A four-state model of the dipole moment μ_z of H₂CPH, bounded by hand

H₂CPH has a symmetric H₂C–P unit in the yz plane, with z pointing from C to P, and H′ turned about z by τ from the +y side. It has C–H = 1.10 Å, C–P = 1.67 Å, P–H′ = 1.44 Å, ∠HCP = 122°, ∠CPH′ = 97° and τ = 0°. Take the Coulomb Hamiltonian Ĥ of 8 electrons (16 more are frozen) in 8 orbitals: 8a′² 9a′² 10a′² 2a″² of Hartree–Fock (RHF) in cc-pVDZ, and the lowest 4 of the 5 virtual combinations closest to the STO-3G space. A is the dipole moment μ_z, Σqz over all charges q, about the centre of nuclear charge (in D).

Keep only the RHF determinant Φ and the normalized parts 2a″² → 3a″² of ĤΦ, 2a″ → 3a″ of AΦ and 9a′ 2a″ → 3a″ 12a′ of ĤΦ. In that order, rounding defines a finite model. With rows separated by semicolons, the energy above Φ's, in 0.01 Eh, is
H = [0, 12, 0, 8; 12, 55, 2, 7; 0, 2, 38, 0; 8, 7, 0, 114],
and A = −0.941 + 0.1B, with
B = [0, 0, 52, 0; 0, −5, 52, 0; 52, 52, −2, 36; 0, 0, 36, 18].
Enclose ⟨B⟩ in the lowest eigenvector ψ of H, whose eigenvalue is E₀. Bounds are rounded outwards.

The bounds on s² and 2sΔ, and the second proof's energy U, are rounded up before they are used. Widths and the percentage come from the printed numbers.

Without its first row and column, H has Gershgorin discs that start at 55 − 2 − 7 = 46, 38 − 2 = 36 and 114 − 7 = 107. By interlacing, its second eigenvalue is at least β = 36. The discs of B give −142 ≤ B ≤ 138. A trial vector with mean energy U and variance σ² is within an angle of ψ whose sine s obeys s² ≤ σ²/(σ² + (β − U)²). If B has mean b and variance Δ² in it, splitting ψ along and across it gives b − 2sΔ − s²(b + 142) ≤ ⟨B⟩ ≤ b + 2sΔ + s²(138 − b).

Φ itself has U = b = 0, σ² = 12² + 8² = 208 and Δ² = 52² = 2704. So s² ≤ 208/(208 + 36²) ≈ 0.139, 2sΔ ≤ 38.8, and ⟨B⟩ lies in [−59, 58].

First-order perturbation theory gives (1, −12/55, 0/38, −8/114), and 20 times that rounds to v = (20, −4, 0, −1). Then v·v = 417, Hv = (−56, 13, −8, 18) and Bv = (0, 20, 796, −18), so U = −1190/417 ≈ −2.853717, σ² = 3693/417 − U² ≈ 0.71241, b = −62/417 ≈ −0.149 and Δ² = 634340/417 − b² ≈ 1521. So s² ≤ 0.71241/(0.71241 + 38.854²) ≈ 0.000472, 2sΔ ≤ 1.70, and ⟨B⟩ lies in [−2.0, 1.7].

Correcting each entry but the first by its residual over H_ii − U gives (20, −4 − 1.6/57.9, 8/40.9, −1 − 15.1/116.9), and 5 times that rounds to v = (100, −20, 1, −6). Then v·v = 10437, Hv = (−288, 60, −2, −24) and Bv = (52, 152, 3942, −72), so U = −29858/10437 ≈ −2.860784, σ² = 87124/10437 − U² ≈ 0.16353, b = 6534/10437 ≈ 0.626 and Δ² = 15570356/10437 − b² ≈ 1491. So s² ≤ 0.16353/(0.16353 + 38.861²) ≈ 0.000109, 2sΔ ≤ 0.807, and ⟨B⟩ lies in [−0.2, 1.5].

A second proof needs no gap. If H + λB − L is positive, its mean in ψ gives λ⟨B⟩ ≥ L − E₀ ≥ L − U, with U = −2.8607 from the last v. Each L is just under the lowest eigenvalue of H + λB, found numerically, at the best of 12 round λ of each sign. For λ = 0.005 and L = −2.8602 that matrix is [2.8602, 12, 0.26, 8; 12, 57.8352, 2.26, 7; 0.26, 2.26, 40.8502, 0.18; 8, 7, 0.18, 116.9502]. Eliminating from the last row up, exactly but shown rounded, leaves [2.31296, 11.52116, 0.24769; 11.52116, 57.41622, 2.24923; 0.24769, 2.24923, 40.84992], then [2.31146, 11.50753; 11.50753, 57.29237], and finally 2.31146 − 11.50753²/57.29237 ≈ 0.0001. All pivots are positive, so ⟨B⟩ ≥ (−2.8602 + 2.8607)/0.005 = 0.1.

For λ = −0.005 and L = −2.8662 that matrix is [2.8662, 12, −0.26, 8; 12, 57.8912, 1.74, 7; −0.26, 1.74, 40.8762, −0.18; 8, 7, −0.18, 116.7762]. Eliminating from the last row up, exactly but shown rounded, leaves [2.31814, 11.52045, −0.24767; 11.52045, 57.47159, 1.75079; −0.24767, 1.75079, 40.87592], then [2.31664, 11.53106; 11.53106, 57.3966], and finally 2.31664 − 11.53106²/57.3966 ≈ 4×10⁻⁵. All pivots are positive, so ⟨B⟩ ≤ (−2.8662 + 2.8607)/(−0.005) = 1.1.

The second proof's interval is 1.7 times narrower than the first proof's best. Together they put ⟨B⟩ in [0.1, 1.1], and this model's ⟨A⟩ in [−0.931, −0.831] D. Diagonalization (uncertified) gives E₀ = −2.8622, a second eigenvalue of 37.8 against β = 36, and ⟨B⟩ = 0.606, of whose size the width is 165%. With all ¹A′ states of these orbitals, ⟨A⟩ would be −0.87; the bounds cover neither the truncation nor the rounding.